Diamagnetism and the Landau bound combined

(a) A particle in the plane has H = Π² + V, where Π = p − A and ħ = 2m = 1. The field curl A is B = 3r + 8, and V = r⁶. Enclose its lowest energy E₀ over all angular momenta.
(b) As in (a), with B = 9r/2 + 8.

Bounds are rounded outwards (lower ones down, upper ones up). Gaps and percentages come from the rounded numbers as printed.

(a) As [Π₁, Π₂] = iB, Π² − B is a square. By the diamagnetic inequality also Π² ≥ div W − W² for any radial field W, with div W = W′ + W/r. Mixing them in shares θ and 1 − θ gives H ≥ U = V + θB + (1 − θ)(div W − W²).

θ = 1 has U = r⁶ + 3r + 8, and so E₀ ≥ 8.

θ = 0 with W = r³/2 + r has
  U = r⁶ + (−r⁶/4 − r⁴ + r² + 2) = 3r⁶/4 − r⁴ + r² + 2
  U − 2 = 3r⁶/4 − r⁴ + r² = (1/4)r²(r² − 2)² + r⁶/2 ≥ 0
so E₀ ≥ 2.

θ = 9/10 with W = 19r/4 + 1/2 has
  U = r⁶ + (9/10)(3r + 8) + (1/10)(−361r²/16 − 19r/4 + 37/4 + 1/(2r)) = r⁶ − 361r²/160 + 89r/40 + 65/8 + 1/(20r)
  r(U − 87/10) = r⁷ − 361r³/160 + 89r²/40 − 23r/40 + 1/20 = (r − 3/4)²[r³(r + 3/4)² + (r − 1/5)²(9r/8 + 171/80) + 67r/2700 + 61/18000] + 767r³/6912 + 7r²/768 ≥ 0
so E₀ ≥ 87/10 = 8.7.

Upper bound. Take A azimuthal, of size r² + 4r. Radial states see the potential r⁶ + r⁴ + 8r³ + 16r². The state ψ = e^(−a²r²/2) has ⟨rⁿ⁺²⟩/⟨rⁿ⟩ = (n + 2)/(2a²) and ⟨r⟩ = √π/(2a), and kinetic energy a². So ⟨H⟩ = a² + 6/a⁶ + 2/a⁴ + 6√π/a³ + 16/a², which has a minimum near a = 2.23, and a = 9/4 gives E₀ ≤ 81/16 + 8192/177147 + 512/6561 + 128√π/243 + 256/81 < 9.281.

So 8.700 ≤ E₀ ≤ 9.281, a gap of 6.3% of ⟨Π²⟩ (9.23). Numerically (uncertified) E₀ ≈ 9.2712. On the same scale the lower bounds 8.000, 2.000 and 8.700 miss it by 14%, 79% and 6.2%, and the upper by 0.11%.

(b) θ = 1 has U = r⁶ + 9r/2 + 8, and so E₀ ≥ 8.

θ = 0 with W = r³/2 + r has
  U = r⁶ + (−r⁶/4 − r⁴ + r² + 2) = 3r⁶/4 − r⁴ + r² + 2
  U − 2 = 3r⁶/4 − r⁴ + r² = (1/4)r²(r² − 2)² + r⁶/2 ≥ 0
so E₀ ≥ 2.

θ = 9/10 with W = 5r + 1 has
  U = r⁶ + (9/10)(9r/2 + 8) + (1/10)(−25r² − 10r + 9 + 1/r) = r⁶ − 5r²/2 + 61r/20 + 81/10 + 1/(10r)
  r(U − 145/16) = r⁷ − 5r³/2 + 61r²/20 − 77r/80 + 1/10 = (r − 3/4)²[(r − 1/4)²(r³ + 2r² + 21r/8 + 128/45) + 11r²/360 + 73r/3456] + 11027r³/34560 + 259r²/3840 ≥ 0
so E₀ ≥ 145/16 > 9.062.

Upper bound. Take A azimuthal, of size 3r²/2 + 4r. Radial states see the potential r⁶ + 9r⁴/4 + 12r³ + 16r². The state ψ = e^(−a²r²/2) has ⟨rⁿ⁺²⟩/⟨rⁿ⟩ = (n + 2)/(2a²) and ⟨r⟩ = √π/(2a), and kinetic energy a². So ⟨H⟩ = a² + 6/a⁶ + 9/(2a⁴) + 9√π/a³ + 16/a², which has a minimum near a = 2.31, and a = 7/3 gives E₀ ≤ 49/9 + 4374/117649 + 729/4802 + 243√π/343 + 144/49 < 9.828.

So 9.062 ≤ E₀ ≤ 9.828, a gap of 7.8% of ⟨Π²⟩ (9.78). Numerically (uncertified) E₀ ≈ 9.8143. On the same scale the lower bounds 8.000, 2.000 and 9.062 miss it by 19%, 80% and 7.7%, and the upper by 0.14%.